A Schur complement for hard-core bosons on a graph of six sites and nine bonds

The bonds ⟨ij⟩ are 1–2, 1–3, 1–4, 2–4, 2–5, 3–5, 3–6, 4–5, 5–6. N bosons, at most one to a site, have H = Σ [V nᵢnⱼ − t(bᵢ†bⱼ + bⱼ†bᵢ)]. Enclose the lowest eigenvalue E₀ for
  (a) N = 4; t = 1; V = 8
  (b) N = 4; t = 3; V = 4

Bounds, including intermediate ones, are rounded outwards (lower ones down, upper ones up). Percentages come from the rounded numbers as printed.

(a) No off-diagonal element is positive, so by Perron–Frobenius some ground state is nonnegative and has every symmetry. Up to the site permutation (2 4), the amplitudes (with their weights) are ψ₁ on 111100 (1), ψ₂ on 111010 (2), ψ₃ on 111001 (2), ψ₄ on 110110 (1), ψ₅ on 110101 (1), ψ₆ on 110011 (2), ψ₇ on 101011 (1), ψ₈ on 011110 (1), ψ₉ on 011101 (1), ψ₁₀ on 011011 (2), ψ₁₁ on 010111 (1). The weight w counts the configurations that share an amplitude. H is symmetric for the squared norm Σ wψ², and ⟨H⟩ = Σ wψ(Hψ)/Σ wψ². On the amplitudes, H acts as
  (Hψ)₁ = 32ψ₁ − 2ψ₂ − ψ₄ − ψ₅
  (Hψ)₂ = −ψ₁ + 31ψ₂ − ψ₃ − ψ₆ − ψ₈
  (Hψ)₃ = −ψ₂ + 23ψ₃ − ψ₆ − ψ₇ − ψ₉
  (Hψ)₄ = −ψ₁ + 40ψ₄ − ψ₅ − ψ₈
  (Hψ)₅ = −ψ₁ − ψ₄ + 24ψ₅ − 2ψ₆ − ψ₉
  (Hψ)₆ = −ψ₂ − ψ₃ − ψ₅ + 23ψ₆ − ψ₁₀ − ψ₁₁
  (Hψ)₇ = −2ψ₃ + 32ψ₇ − 2ψ₁₀
  (Hψ)₈ = −2ψ₂ − ψ₄ + 32ψ₈ − ψ₉ − ψ₁₁
  (Hψ)₉ = −2ψ₃ − ψ₅ − ψ₈ + 16ψ₉ − 2ψ₁₀ − ψ₁₁
  (Hψ)₁₀ = −ψ₆ − ψ₇ − ψ₉ + 31ψ₁₀
  (Hψ)₁₁ = −2ψ₆ − ψ₈ − ψ₉ + 32ψ₁₁

Single out ψ₉, which has the lowest diagonal entry. Call its index a, and write Hₐₖ for the coefficient of ψₖ in (Hψ)ₐ. The block Q of the other amplitudes has no positive off-diagonal element. So for any positive vector u, it exceeds the diagonal matrix of the ratios dₖ = (Qu)ₖ/uₖ by a sum of squares. Eliminating those amplitudes then proves H ≥ E, if E is below every dₖ and Σₖ HₐₖHₖₐ/(dₖ − E) ≤ Hₐₐ − E. With u = (1, …, 1) the ratios are 28, 27, 20, 37, 20, 18, 28, 28, 29, 29, and E = 15.09 passes:
  2/(20 − 15.09) + 1/(20 − 15.09) + 1/(28 − 15.09) + 2/(29 − 15.09) + 1/(29 − 15.09) ≤ 0.9042 ≤ 16 − 15.09 = 0.91.

With u = (1, 1, 2, 1, 2, 1, 1, 1, 1, 1) the ratios are 27, 26, 43/2, 36, 22, 16, 26, 28, 29, 29, and E = 15.23 passes:
  2/(43/2 − 15.23) + 1/(22 − 15.23) + 1/(28 − 15.23) + 2/(29 − 15.23) + 1/(29 − 15.23) ≤ 0.7629 ≤ 16 − 15.23 = 0.77.

For an upper bound, ψ = (0, 1, 4, 0, 4, 2, 1, 2, 29, 2, 2) has Hψ = (−6, 23, 59, −6, 63, 33, 20, 31, 444, 30, 29) and ⟨H⟩ = (46 + 472 + 252 + 132 + 20 + 62 + 12876 + 120 + 58)/(2 + 32 + 16 + 8 + 1 + 4 + 841 + 8 + 4) = 7019/458 ≤ 15.3254. Second-order perturbation theory, Hₐₐ − Σₖ HₐₖHₖₐ/(Hₖₖ − Hₐₐ), gives 16 − 2/7 − 1/8 − 1/16 − 2/15 − 1/16 ≈ 15.331, provably too high.

Hence 15.23 ≤ E₀ ≤ 15.3254, a gap of 14% of the trial energy's depth below the best unsymmetrized configuration (at 16). Numerically (uncertified) E₀ ≈ 15.3090, so the lower bound has 83% of the slack.

(b) Now
  (Hψ)₁ = 16ψ₁ − 6ψ₂ − 3ψ₄ − 3ψ₅
  (Hψ)₂ = −3ψ₁ + 13ψ₂ − 3ψ₃ − 3ψ₆ − 3ψ₈
  (Hψ)₃ = −3ψ₂ + 9ψ₃ − 3ψ₆ − 3ψ₇ − 3ψ₉
  (Hψ)₄ = −3ψ₁ + 20ψ₄ − 3ψ₅ − 3ψ₈
  (Hψ)₅ = −3ψ₁ − 3ψ₄ + 12ψ₅ − 6ψ₆ − 3ψ₉
  (Hψ)₆ = −3ψ₂ − 3ψ₃ − 3ψ₅ + 9ψ₆ − 3ψ₁₀ − 3ψ₁₁
  (Hψ)₇ = −6ψ₃ + 16ψ₇ − 6ψ₁₀
  (Hψ)₈ = −6ψ₂ − 3ψ₄ + 16ψ₈ − 3ψ₉ − 3ψ₁₁
  (Hψ)₉ = −6ψ₃ − 3ψ₅ − 3ψ₈ + 8ψ₉ − 6ψ₁₀ − 3ψ₁₁
  (Hψ)₁₀ = −3ψ₆ − 3ψ₇ − 3ψ₉ + 13ψ₁₀
  (Hψ)₁₁ = −6ψ₆ − 3ψ₈ − 3ψ₉ + 16ψ₁₁

Single out ψ₉. With u = (10, 15, 24, 7, 22, 25, 13, 15, 15, 17) the ratios are −17/10, −9/5, 19/8, −1/7, 63/22, −54/25, −2, 26/5, 27/5, 77/17, and E = −2.36 passes:
  18/(19/8 + 2.36) + 9/(63/22 + 2.36) + 9/(26/5 + 2.36) + 18/(27/5 + 2.36) + 9/(77/17 + 2.36) ≤ 10.3409 ≤ 8 + 2.36 = 10.36.

For an upper bound, ψ = (3, 5, 8, 2, 7, 8, 4, 5, 13, 5, 6) has Hψ = (−9, −7, −18, −5, −18, −21, −14, −13, −28, −10, −6) and ⟨H⟩ = (−27 − 70 − 288 − 10 − 126 − 336 − 56 − 65 − 364 − 100 − 36)/(9 + 50 + 128 + 4 + 49 + 128 + 16 + 25 + 169 + 50 + 36) = −739/332 ≤ −2.2259. Second-order perturbation theory gives 8 − 18 − 9/4 − 9/8 − 18/5 − 9/8 = −18.1, provably too low.

Hence −2.36 ≤ E₀ ≤ −2.2259, a gap of 1.3% of the trial energy's depth below the best unsymmetrized configuration (at 8). Numerically E₀ ≈ −2.2383, so the lower bound has 91% of the slack.